The best shape of cluster for the Hubbard model with correlated hopping on the tetragonal lattice of chains at n = 3/2

Spin-½ electrons move on an infinite three-dimensional lattice. The bond vectors, in the lattice basis, are of two types:
  α (chains): (1,0,0), with t = 1, κ = 0.6
  β (between chains): (0,1,0), (0,0,1), with t = 0.7, κ = 0.42
Each site has six bonds.

  H = Σ_bonds [−t T_ij + κ(X_ij + X_ji)] + Σ_sites U d_i,

with T_ij = Σ_σ (c†_iσ c_jσ + h.c.), n_i = n_i↑ + n_i↓, d_i = n_i↑ n_i↓ and X_ij = Σ_σ (c†_iσ c_jσ + h.c.) n_i,−σ. Here U = 2. There are n = 3/2 electrons per site, and e is the ground-state energy per site.

Which of these clusters of five sites gives the highest lower bound on e? Sites are named by position, so 100 is the site at (1,0,0).
  (a) 001 002 010 011 102
  (b) 001 002 010 011 101
  (c) 000 001 002 011 111
  (d) 000 001 010 100 200
  (e) 011 101 110 111 211
  (f) 010 100 110 210 310
  (g) 000 001 010 011 100
  (h) 000 001 010 100 101
  (i) 000 001 100 101 200

Bounds are rounded outwards (lower ones down, upper ones up). Gaps come from the printed numbers.

Averaging a ground state over the lattice's symmetries keeps its energy and gives equivalent terms equal means. So if a cluster operator h has the same total coefficient, for each type of term, as one cell of H − μ Σ n_i, then e − 1.5μ = ⟨h⟩, which is at least the lowest level λ of h over all sectors of particle number and Sᶻ. Each bound has its own best μ, and a cluster's means refer to a mixture of the lowest states of h with the right density. A cell has one α bond and two β bonds, so with the sites numbered as listed, equal weights are:
cluster | bonds | shape | weight of a bond (α, β) | of a site
(a) | α 25, β 12 14 34 | path | 1, 2/3 | 1/5
(b) | α 15, β 12 14 34 | tree | 1, 2/3 | 1/5
(c) | α 45, β 12 23 24 | tree | 1, 2/3 | 1/5
(d) | α 14 45, β 12 13 | tree | 1/2, 1 | 1/5
(e) | α 14 45, β 24 34 | star | 1/2, 1 | 1/5
(f) | α 13 34 45, β 23 | tree | 1/3, 2 | 1/5
(g) | α 15, β 12 13 24 34 | 4-ring, one dangling site | 1, 1/2 | 1/5
(h) | α 14 25, β 12 13 45 | 4-ring, one dangling site | 1/2, 2/3 | 1/5
(i) | α 13 24 35, β 12 34 | 4-ring, one dangling site | 1/3, 1 | 1/5

Upper bounds come from trial states. Uncorrelated sites, filled at random so as to minimize just the on-site terms, have energy 1. A Hartree–Fock state (local spins up to 0.25, a net spin of 0.25 per site) gives e ≤ 0.8369. Separate rods holding 2/3 of the bonds, in matrix-product states of bond dimension 120, give e ≤ 0.7878. A gap is the distance from a lower bound to 0.7878, relative to the energy 1 − 0.7878 = 0.2122 gained over the uncorrelated sites.

Each bound is at its best μ. N lists the particle numbers in one optimal mixture, with uncertified probabilities.
cluster | equal weights | optimized weights | gap | N | seconds
(a) | 0.2393 | 0.4171 | 175% | 6 (0.117), 7 (0.266), 8 (0.617) | 0.4
(b) | 0.2132 | 0.4456 | 161% | 6 (0.057), 7 (0.386), 8 (0.557) | 0.4
(c) | 0.2293 | 0.4366 | 166% | 6 (0.245), 8 (0.753), others (0.002) | 0.4
(d) | 0.3012 | 0.4498 | 159% | 6 (0.08), 7 (0.34), 8 (0.58) | 0.3
(e) | 0.2736 | 0.4864 | 142% | 4 (0.09), 7 (0.14), 8 (0.77) | 0.3
(f) | −0.0231 | 0.4241 | 171% | 6 (0.05), 7 (0.40), 8 (0.55) | 0.5
(g) | 0.2638 | 0.4645 | 152% | 6 (0.166), 7 (0.168), 8 (0.666) | 0.3
(h) | 0.4141 | 0.4761 | 147% | 6 (0.115), 7 (0.269), 8 (0.616) | 0.4
(i) | 0.3612 | 0.4541 | 157% | 6 (0.106), 7 (0.289), 8 (0.605) | 0.4

Cluster (e) is best after optimization, while with equal weights (h) is best. More bonds do not settle it: (g) has 5, against 4 in (e). Reweighting helps (f) most, by 0.4472.

The weights of (a), at μ = 3.01, round to
  h = −T_25 − 0.64 T_12 − 0.53 T_14 − 0.23 T_34 + 0.85 X_25 + 0.35 X_52 + 0.3 X_12 + 0.37 X_14 + 0.41 X_21 + 0.14 X_34 + 0.29 X_41 + 0.17 X_43 + 0.38 d_1 + 1.36 d_2 + 0.05 d_3 + 0.18 d_4 + 0.03 d_5 − 0.62 n_1 − 1.83 n_2 − 0.07 n_3 − 0.31 n_4 − 0.18 n_5.
With 0, 1, 2, … electrons the lowest levels are about 0.00, −2.50, −3.54, −3.88, −4.03, −4.062, −4.094, −4.102, −4.098, −4.060, −4.02. The proved minimum gives e ≥ −4.1016 + 3.01 × 1.5 = 0.4134. A separate certificate, not shown, has less rounded coefficients, and its own minimum over all particle numbers gives 0.4171.

The weights of (h), at μ = 2.55, round to
  h = −0.65 T_14 − 0.35 T_25 − 0.56 T_12 − 0.55 T_13 − 0.29 T_45 + 0.39 X_14 + 0.25 X_25 + 0.37 X_41 + 0.19 X_52 + 0.33 X_12 + 0.41 X_13 + 0.32 X_21 + 0.28 X_31 + 0.18 X_45 + 0.16 X_54 + 0.78 d_1 + 0.45 d_2 + 0.1 d_3 + 0.46 d_4 + 0.21 d_5 − 1.11 n_1 − 0.53 n_2 − 0.13 n_3 − 0.53 n_4 − 0.25 n_5.
The levels are about 0.00, −1.88, −2.87, −3.19, −3.307, −3.338, −3.345, −3.348, −3.351, −3.19, −3.10. The proved minimum gives e ≥ −3.3513 + 2.55 × 1.5 = 0.4737. A separate certificate with less rounded coefficients gives 0.4761.

For (e), at μ = 2.5, h is the sum over rows of the coefficient times the average of the operators.
operators | equal share | mean at equal shares (uncertified) | optimized coefficient, rounded
d_i, total 2:
  d_1, d_5 | 2/5 | 0.86 | 0.13
  d_2, d_3 | 2/5 | 0.54 | 0.28
  d_4 | 1/5 | 0.15 | 1.59
X_ij on α bonds, total 1.2:
  X_14, X_54 | 1/2 | 0.20 | 0.41
  X_41, X_45 | 1/2 | −0.16 | 0.79
X_ij on β bonds, total 1.68:
  X_24, X_34 | 1/2 | 0.28 | 0.6
  X_42, X_43 | 1/2 | −0.02 | 1.08
n_i, total −2.5:
  n_1, n_5 | 2/5 | 1.86 | −0.09
  n_2, n_3 | 2/5 | 1.46 | −0.31
  n_4 | 1/5 | 0.87 | −2.1
The terms that leave no choice add −(T_14 + T_45)/2 − 1.4(T_24 + T_34)/2.
The levels are about 0.00, −2.68, −3.245, −3.258, −3.266, −3.255, −3.260, −3.264, −3.263, −3.10, −3.00. The proved minimum gives e ≥ −3.2657 + 2.5 × 1.5 = 0.4843. A separate certificate with less rounded coefficients gives 0.4864. Equal weights let ⟨n_1⟩ exceed ⟨n_4⟩ by 0.99, and the optimum brings both to about 1.50.

The gap 0.3014 of (e) splits among the terms of H by the difference of their uncertified means:
term | coefficient per site | mean in the bound | in the best trial state | part of the gap
T_ij on α bonds | −1 | −0.1031 | −0.2223 | 0.119
T_ij on β bonds | −1.4 | −0.0717 | −0.0751 | 0.005
d_i | 2 | 0.5523 | 0.5214 | −0.062
X_ij on α bonds | 1.2 | −0.2854 | −0.3250 | −0.048
X_ij on β bonds | 1.68 | −0.2852 | −0.1145 | 0.287

Two shapes can share H, each adding its own λ. Pairing (e) with (g) gives 0.4870, and pairing it with (a), (b), (c), (d), (f), (h) or (i) gains nothing at this precision.

Result: 0.4870 ≤ e ≤ 0.7878, a gap of 142%. The lower bound comes from pairing (e) with (g), by a separate certificate that is not shown. The best mean-field energy found, 0.8369, is too high by 0.0491 to 0.3499.

With U and κ tripled, the optimized bounds become (a) −1.4401, (b) −1.1866, (c) −1.3540, (d) −1.1346, (e) −0.8513, (f) −1.4509, (g) −1.1167, (h) −1.0278 and (i) −1.2716, so the lead is unchanged.